Ground-state bootstrap of a soft mode with two components

On the whole of ℝ², with ħ = 1, H = ½(p_x² + p_y²) + V and
  V = 0.5(x² + y²) + 0.5(x² + y²)² − 0.25x²y² + 0.1(x² + y²)³ + (x + y).
Bound the ground energy E₀ on both sides.

Bounds, including derived ones, are rounded outwards (lower ones down, upper ones up). Widths and growth factors come from the printed numbers, and keep two significant digits.

Expanded, V = 0.1x⁶ + 0.3x⁴y² + 0.3x²y⁴ + 0.1y⁶ + 0.5x⁴ + 0.75x²y² + 0.5y⁴ + 0.5x² + 0.5y² + x + y. The ground state is invariant under (x, y) → (y, x). The partial derivatives of V are
  V_x = 0.6x⁵ + 1.2x³y² + 0.6xy⁴ + 2x³ + 1.5xy² + x + 1
  V_y = 0.6x⁴y + 1.2x²y³ + 0.6y⁵ + 1.5x²y + 2y³ + y + 1
Stationarity, ⟨[H, O]⟩ = 0, gives
  O = xp_x: ⟨p_x²⟩ = 0.6⟨x⁶⟩ + 1.2⟨x⁴y²⟩ + 0.6⟨x²y⁴⟩ + 2⟨x⁴⟩ + 1.5⟨x²y²⟩ + ⟨x²⟩ + ⟨x⟩
  O = p_x: 0.6⟨x⁵⟩ + 1.2⟨x³y²⟩ + 0.6⟨xy⁴⟩ + 2⟨x³⟩ + 1.5⟨xy²⟩ + ⟨x⟩ + 1 = 0
So E₀ = ⟨ε⟩, with ε = 0.4x⁶ + 1.2x⁴y² + 1.2x²y⁴ + 0.4y⁶ + 1.5x⁴ + 2.25x²y² + 1.5y⁴ + x² + y² + 1.5x + 1.5y.

Every state has ⟨O†O⟩ ≥ 0, and the ground state also has ⟨O†[H, O]⟩ ≥ 0, as O cannot lower its energy. For O = ∂_x + W, with a polynomial W, these are ⟨P⟩ ≥ 0 and ⟨N⟩ ≥ 0, where
  P = xV_x + W² − W_x, N = ½V_xx − 2WV_x + 0.5|∇W|², and likewise in the other variables.

From below:
  O = ∂_x + 0.546 + 1.56x + 0.009y − 0.099x² − 0.059xy − 0.015y² + 0.358x³ − 0.017x²y + 0.301xy² + 0.011y³: P₁ = 0.728164x⁶ − 0.012172x⁵y + 1.415805x⁴y² − 0.002358x³y³ + 0.690227x²y⁴ + 0.006622xy⁵ + 0.000121y⁶ − 0.070884x⁵ − 0.038878x⁴y − 0.068332x³y² − 0.037186x²y³ − 0.010328xy⁴ − 0.00033y⁵ + 3.126761x⁴ − 0.034914x³y + 2.445265x²y² + 0.041508xy³ + 0.000423y⁴ + 0.082056x³ − 0.204426x²y + 0.28083xy² + 0.011742y³ + 2.251492x² − 0.002348xy − 0.317299y² + 2.90152x + 0.068828y − 1.261884
  O = ∂_y + 0.546 + 0.009x + 1.56y − 0.015x² − 0.059xy − 0.099y² + 0.011x³ + 0.301x²y − 0.017xy² + 0.358y³: P₂ = 0.000121x⁶ + 0.006622x⁵y + 0.690227x⁴y² − 0.002358x³y³ + 1.415805x²y⁴ − 0.012172xy⁵ + 0.728164y⁶ − 0.00033x⁵ − 0.010328x⁴y − 0.037186x³y² − 0.068332x²y³ − 0.038878xy⁴ − 0.070884y⁵ + 0.000423x⁴ + 0.041508x³y + 2.445265x²y² − 0.034914xy³ + 3.126761y⁴ + 0.011742x³ + 0.28083x²y − 0.204426xy² + 0.082056y³ − 0.317299x² − 0.002348xy + 2.251492y² + 0.068828x + 2.90152y − 1.261884
  ε − 0.5P₁ − 0.5P₂ = 0.0358575x⁶ + 0.002775x⁵y + 0.146984x⁴y² + 0.002358x³y³ + 0.146984x²y⁴ + 0.002775xy⁵ + 0.0358575y⁶ + 0.035607x⁵ + 0.024603x⁴y + 0.052759x³y² + 0.052759x²y³ + 0.024603xy⁴ + 0.035607y⁵ − 0.063592x⁴ − 0.003297x³y − 0.195265x²y² − 0.003297xy³ − 0.063592y⁴ − 0.046899x³ − 0.038202x²y − 0.038202xy² − 0.046899y³ + 0.0329035x² + 0.002348xy + 0.0329035y² + 0.014826x + 0.014826y + 1.261884
This is 1.257 plus a sum of squares, whose exact Gram matrix has size 10.
Hence E₀ ≥ 1.257.

From above:
  O = ∂_x + 2.4x − 0.1xy + 0.1y² − 0.1x²y + 0.1y³: N₃ = 0.12x⁷y + 0.12x⁵y³ − 0.12x³y⁵ − 0.12xy⁷ + 0.12x⁶y − 0.12x⁵y² + 0.24x⁴y³ − 0.24x³y⁴ + 0.12x²y⁵ − 0.12xy⁶ − 2.88x⁶ + 0.4x⁵y − 5.76x⁴y² − 0.1x³y³ − 2.88x²y⁴ − 0.3xy⁵ + 0.4x⁴y − 0.4x³y² + 0.3x²y³ − 0.3xy⁴ − 8.095x⁴ + 0.2x³y − 5.41x²y² − 0.2xy³ + 0.345y⁴ + 0.01x³ + 0.38x²y − 0.21xy² − 0.14y³ − 1.795x² − 0.3xy + 0.575y² − 4.8x − 0.24y + 3.38
  O = ∂_y + 2.4y + 0.1x² − 0.1xy + 0.1x³ − 0.1xy²: N₄ = −0.12x⁷y − 0.12x⁵y³ + 0.12x³y⁵ + 0.12xy⁷ − 0.12x⁶y + 0.12x⁵y² − 0.24x⁴y³ + 0.24x³y⁴ − 0.12x²y⁵ + 0.12xy⁶ − 0.3x⁵y − 2.88x⁴y² − 0.1x³y³ − 5.76x²y⁴ + 0.4xy⁵ − 2.88y⁶ − 0.3x⁴y + 0.3x³y² − 0.4x²y³ + 0.4xy⁴ + 0.345x⁴ − 0.2x³y − 5.41x²y² + 0.2xy³ − 8.095y⁴ − 0.14x³ − 0.21x²y + 0.38xy² + 0.01y³ + 0.575x² − 0.3xy − 1.795y² − 0.24x − 4.8y + 3.38
  −ε − 0.23N₃ − 0.23N₄ + 0.15V_x + 0.15V_y = 0.2624x⁶ − 0.023x⁵y + 0.7872x⁴y² + 0.046x³y³ + 0.7872x²y⁴ − 0.023xy⁵ + 0.2624y⁶ + 0.09x⁵ + 0.067x⁴y + 0.203x³y² + 0.203x²y³ + 0.067xy⁴ + 0.09y⁵ + 0.2825x⁴ + 0.2386x²y² + 0.2825y⁴ + 0.3299x³ + 0.1859x²y + 0.1859xy² + 0.3299y³ − 0.7194x² + 0.138xy − 0.7194y² − 0.1908x − 0.1908y − 1.2548
This is −1.7 plus a sum of squares, whose exact Gram matrix has size 9.
Hence E₀ ≤ 1.7.

Give weight 1 to x and y and weight 3 to each momentum. Both conditions, for all O up to a total weight, and stationarity, for products of two such O, form a semidefinite program in the moments. Its least and greatest ⟨H⟩ bound E₀, and its duals are checked exactly. The width between the bounds is relative to the zero-point energy, E₀ − min V ≈ 1.90.

constraints | free moments | lower | upper | width | seconds
⟨V⟩ with position moments only | 15 | −0.6282 | none | — | 0.02
weight 3, without ⟨O†[H, O]⟩ ≥ 0 | 14 | 1.2589 | none | — | 0.03
weight 3 (12 operators) | 19 | 1.2589 | 1.45 | 0.10 | 0.05
weight 4 (21 operators) | 34 | 1.2650 | 1.26861 | 0.0019 | 0.1
weight 5 (33 operators) | 52 | 1.267921 | 1.267979 | 3.1×10⁻⁵ | 0.3
weight 6 (51 operators) | 70 | 1.26794972 | 1.26795057 | 4.5×10⁻⁷ | 1
weight 7 (75 operators) | 97 | 1.26795029 | 1.26795030 | 5.3×10⁻⁹ | 3

Trial states give E₀ ≤ 1.2758 (Hartree product) and E₀ ≤ 1.26795030 (44 oscillator states a variable). The bootstrap's upper bound passes the first at weight 4.

With constraints left out at weight 4, each bound's distance from the opposite end of the best interval, [1.26795029, 1.26795030], grows by the factor in brackets:

restriction | lower | upper
momenta appear in no product | 1.2609 (×2.4) | 1.43 (×250)
no O above weight 3 mixes variables | 1.2601 (×2.7) | 1.332 (×97)
⟨O†O⟩ only without momenta | 0.41 (×290) | 1.42 (×230)
⟨O†[H, O]⟩ ≥ 0 only to weight 3, stationarity kept | 1.2638 (×1.4) | 1.2691 (×1.7)
⟨O†O⟩ only to weight 3 | 1.2590 (×3.0) | 1.367 (×150)

The same constraints bound other means. The further columns are uncertified.

mean of | certified at weight 4 | a loose optimum at weight 3, without ⟨O†[H, O]⟩ ≥ 0 | Hartree product state
x | [−0.2631, −0.2618] | −0.26 | −0.26
x² | [0.3147, 0.3162] | 0.32 | 0.31
xy | [0.0607, 0.0623] | 0.061 | 0.067
x⁴ | [0.2609, 0.2679] | 0.27 | 0.26
p_x² | [1.0350, 1.0396] | 1.03 | 1.04

O = x − y + 0.08x² − 0.08y² − 0.03x³ + 0.03x²y − 0.03xy² + 0.03y³ has zero mean, ⟨O[H, O]⟩ ≤ 0.8636 and ⟨O²⟩ ≥ 0.4394, so E₁ − E₀ ≤ 1.966 (diagonalization gives 1.949). The variance of x is at least 0.245, so the dipole sum rule makes its polarizability at least 4 × 0.245² ≥ 0.240. The harmonic approximation min V + ½Σω, with min V ≈ −0.628 and ω ≈ 1.50, 2.08, gives 1.162, which is provably too low.